Stretching zero-point energy of NCCCCN

Consider the 5 bonds of NCCCCN, leaving out all other motion: 1 and 2 are C–N (1.165 Å, a = 2.17 Å⁻¹); 3 and 4 are C–C (1.373 Å, a = 1.84 Å⁻¹); 5 is C–C (1.221 Å, a = 1.9 Å⁻¹). With Δrᵢ a bond's extension and aᵢ its Morse parameter, let xᵢ = aᵢΔrᵢ ∈ ℝ, pᵢ = −i∂/∂xᵢ and yᵢ = 1 − exp(−xᵢ). Wilson's kinetic matrix and B3LYP/def2-SVP force constants, rounded and without couplings under 0.4%, give symmetric matrices g and f. In cm⁻¹, H = p·gp + y·fy, with

p·gp = 12.28(p₁² + p₂²) + 9.512(p₃² + p₄²) + 10.14p₅² − 11.22(p₁p₃ + p₂p₄) − 9.822(p₃p₅ + p₄p₅),
y·fy = 101900(y₁² + y₂²) + 57760(y₃² + y₄²) + 113100y₅² + 8814(y₁y₃ + y₂y₄) + 1147(y₁y₄ + y₂y₃) − 5092(y₁y₅ + y₂y₅) − 2179y₃y₄ + 9360(y₃y₅ + y₄y₅).

Bound its lowest eigenvalue E. All claims are about this model, not about experiment.

Bounds, including any figure marked "at least", are rounded outwards (lower ones down, upper ones up); within lower bounds, ε and d·η/2 are rounded up. The percentages below come from the printed numbers.

Uncoupled, each bond would be a Morse oscillator with energy √(gᵢᵢfᵢᵢ) − gᵢᵢ/4, in all 2·1115.560 + 2·738.846 + 1068.368 = 4777.180. Since |2gᵢⱼpᵢpⱼ| ≤ ε(gᵢᵢpᵢ² + gⱼⱼpⱼ²) for ε = |gᵢⱼ|/√(gᵢᵢgⱼⱼ), and likewise for f, paying for the cross terms leaves the shares (0.48, 0.48, −0.021, −0.021, −0.002) of the gᵢᵢ and (0.91, 0.91, 0.857, 0.857, 0.836) of the fᵢᵢ. With a share that is negative, this way of separating the bonds gives no useful bound.

Completing a square with any vector field F(x) gives p·gp ≥ div F − F·g⁻¹F. Take F = N(y − η) for a matrix N with diagonal d, so that div F = Σdᵢ(1 − yᵢ), and put η = f⁻¹d/2. What remains is a quadratic form, and

E ≥ tr N − d·η/2 whenever f − Nᵀg⁻¹N ⪰ 0.

For N = diag(644.1, 644.1, 195.6, 195.6, 298.6) that matrix has the pivots 42100, 37800, 38200, 32500, 33.8, and E ≥ 1978 − 2.48. The choice N = √(gf) makes the matrix vanish. Its trace is half the sum of the harmonic frequencies 625.2, 1205.7, 2233.8, 2370.4, 2403.5, which before their rounding is at least 4419.27. It has d = (1083.08, 1083.08, 628.15, 628.15, 996.81) and η = (0.00519, 0.00519, 0.00474, 0.00474, 0.00425), whose unrounded values give d·η/2 ≤ 10.72.

From above, take the product of exp(−bᵢ(1 − mᵢ)xᵢ + bᵢyᵢ), with b = (91.09, 91.09, 77.93, 77.93, 105.6) and means ⟨y⟩ = m = (0.00532, 0.00532, 0.0057, 0.0057, 0.0045). Its energy is 2382.66 (kinetic) + 2382.78 (variances) + 12.58 (m·fm). Ritz's method multiplies it by polynomials in y. Each distance below is to the best opposite bound, 4408.55 or 4409.56, relative to the anharmonic correction 10.72.

method | bound | distance | time
N diagonal | ≥ 1975.52 | 22700% | 40 ms
N on bonds that meet (13 entries) | ≥ 4137.2 | 2540% | 30 ms
N full (25 entries) | ≥ 4408.55 | 9.4% | 10 ms
degree 0 (1 function) | ≤ 4778.1 | 3450% | 30 ms
degree 2 (21 functions) | ≤ 4486.1 | 723% | 40 ms
degree 4 (126 functions) | ≤ 4429.6 | 196% | 40 ms
degree 6 (462 functions) | ≤ 4415.3 | 63% | 50 ms
degree 8 (1287 functions) | ≤ 4411.2 | 25% | 80 ms
degree 12 (6188 functions) | ≤ 4409.56 | 9.4% | 300 ms

So 4408.55 ≤ E ≤ 4409.56 for NCCCCN, and the uncoupled value is too high by at least 360.

Forcing some entries of N to zero, and maximizing its trace again, shows what the 5 kinds of pair with the largest |NᵢⱼNⱼᵢ| are worth; the loss is the fall in the lower bound. Couplings are relative to the geometric mean of the diagonal, and the correlation of the y's is the Ritz state's.

pairs | bonds | in g | in f | correlation | loss
(3,5) (4,5) | C–C, C–C | −0.500 | 0.058 | −0.338 | 630
(1,3) (2,4) | C–N, C–C | −0.519 | 0.057 | −0.327 | 850
(3,4) | C–C, C–C | 0 | −0.019 | −0.061 | 61
(1,5) (2,5) | C–N, C–C | 0 | −0.024 | −0.008 | 91
(1,4) (2,3) | C–N, C–C | 0 | 0.007 | −0.022 | 4.0

Gaps and ratios use the printed bounds unless stated. Intermediate decimals and uncertified values are each rounded from full precision. The final lower bound is that of the full N, kept to eight decimals.